The lowest δ level of NC¹²⁺ at R = 1.2, by local energies

In atomic units and in the 3D continuum, one electron has h = −∇²/2 − 7/r₁ − 6/r₂, with the two centres fixed 1.2 apart. Bound its lowest energy E with angular momentum 2 about the axis.

Final and intermediate bounds are rounded outwards (lower ones down, upper ones up), with their coefficients and those of P rounded in the safe direction. Gaps come from the printed bounds.

1. The united atom. Giving the centres 7/13 and 6/13 of the kinetic energy makes h an average of two atoms of charge 13, whose lowest level here has n = 3: E ≥ −13²/18 = −169/18 ≥ −9.3889.

2. Separation. Put ξ = (r₁ + r₂)/1.2, η = (r₂ − r₁)/1.2, x = (1 − η)/2 and ψ = ρ²e^(2iφ)·(ξ + c)^σ·e^(βη − pξ)P(x), with σ = 15.6/(2p) − 3. Then hψ/ψ + 2p²/1.2² = (GP/P − f)/(2r₁r₂), where y = 1/(ξ + c),
f = σ[2pc + σ + 5 − 2(p(c² − 1) + c(σ + 2))y + (σ − 1)(c² − 1)y²] and GP = x(1 − x)(4(p² − β²)P + 4βP′ − P″) + (1 − 2x)((6β − 1.2)P − 3P′).
By Barta's inequality, P > 0 and GP ≥ P·max f prove that h, at angular momentum 2, is at least −2p²/R², with R the distance between the centres. P comes from the power series, and a polynomial is nonnegative on [0, 1] if its coefficients' running sums are. Here ρ and φ are cylindrical coordinates.
At p = 2.35, σ = 15.6/4.7 − 3 ≈ 0.31915, and c = 0.64 gives f ≤ 2.658 − 0.061y + 0.129y² ≤ 2.669 for 0 < y ≤ 1/1.64.
With β = 0.4, P = 1 − 0.5x + 2x² has GP − 2.669P = 0.031 − 0.0155x + 1.287x² + 42.425x³ − 42.9x⁴, with running sums 0.031, 0.0155, 1.3025, 43.7275, 0.8275.
So E ≥ −2·2.35²/1.2² = −2209/288 ≥ −7.6702.
At p = 2.243, σ = 15.6/4.486 − 3 ≈ 0.47749, and c = 0.61 gives f ≤ 3.9221 − 0.0982y + 0.1567y² ≤ 3.9221 for 0 < y ≤ 1/1.61.
With β = 0.5, P = 1 − 0.708x + 1.42x² − 0.41x³ + 0.769x⁴ has GP − 3.9221P = 0.0019 + 0.0026428x − 0.002708768x² + 0.018350088x³ + 1.14282642x⁴ + 13.627027084x⁵ − 14.706506724x⁶, with running sums 0.0019, 0.0045428, 0.001834032, 0.02018412, 1.16301054, 14.790037624, 0.0835309.
So E ≥ −2·2.243²/1.2² ≥ −6.9876.
At p = 2.229, σ = 15.6/4.458 − 3 ≈ 0.49933, and c = 0.605 gives f ≤ 4.0927 − 0.0988y + 0.1585y² ≤ 4.0927 for 0 < y ≤ 1/1.605.
With β = 0.5, P = 1 − 0.765x + 1.363x² − 0.508x³ + 0.655x⁴ − 0.089x⁵ + 0.192x⁶ has GP − 4.0927P = 0.0023 + 0.0036795x + 0.00085644x² + 0.009261392x³ − 0.002730944x⁴ + 0.000237832x⁵ + 1.704121184x⁶ + 2.308327684x⁷ − 3.623762688x⁸, with running sums 0.0023, 0.0059795, 0.00683594, 0.016097332, 0.013366388, 0.01360422, 1.717725404, 4.026053088, 0.4022904.
So E ≥ −2·2.229²/1.2² ≥ −6.9007.

3. A trial state. Take ρ²e^(2iφ)·e^(−2.04ξ)Y with Y = 1 + 0.2η + 0.4η² + 0.1η³. The volume element is (ξ² − η²)dξ dη. So for charges Z₁ and Z₂ and a decay rate w in ξ, ⟨h⟩ = 2⟨w²(ξ² − 1) + (1 − η²)Y′²/Y² − R(Z₁ + Z₂)ξ − R(Z₁ − Z₂)η⟩/(R²⟨ξ² − η²⟩), with separate averages over ξ and η. The prefactor is harmonic, so it only changes the weights. The weight (ξ² − 1)²e^(−4.08ξ) on ξ > 1 gives ⟨ξ⟩ ≈ 1.875498 and ⟨ξ²⟩ ≈ 3.758085. Also
Y² = 1 + 0.4η + 0.84η² + 0.36η³ + 0.2η⁴ + 0.08η⁵ + 0.01η⁶ and (1 − η²)Y′² = 0.04 + 0.32η + 0.72η² + 0.16η³ − 0.67η⁴ − 0.48η⁵ − 0.09η⁶.
The weight (1 − η²)²Y² has mean 17398/28875 on |η| < 1, and gives ⟨η⟩ = 1756/26097, ⟨η²⟩ ≈ 0.1657927 and ⟨(1 − η²)Y′²/Y²⟩ = 2518/26097. So
⟨h⟩ ≈ 2(2.04²·2.758085 + 0.09648619 − 15.6·1.875498 − 1.2·0.06728743)/(1.2²(3.758085 − 0.1657927)), and ⟨h⟩ ≤ −6.8680.

Result: −6.9007 ≤ E ≤ −6.868. Relative to the trial state's total binding, 6.868, the gaps are 36.7% (united atom), 11.7% (P of degree 2), 1.7% (P of degree 4) and 0.48% (P of degree 6). Numerical separation gives −6.8700 (uncertified), 0.0307 above the lower bound and 0.002 below the upper. At p = 2.229, the best functions of ξ and η would have max f ≈ 4.07991 and min GP/P ≈ 4.15904 (uncertified), where the proof has 4.0927 for both.
With the centres' own energy 42/1.2, the total lies between 28.0993 and 28.132, at least 30.8215 above the separated limit −49/18.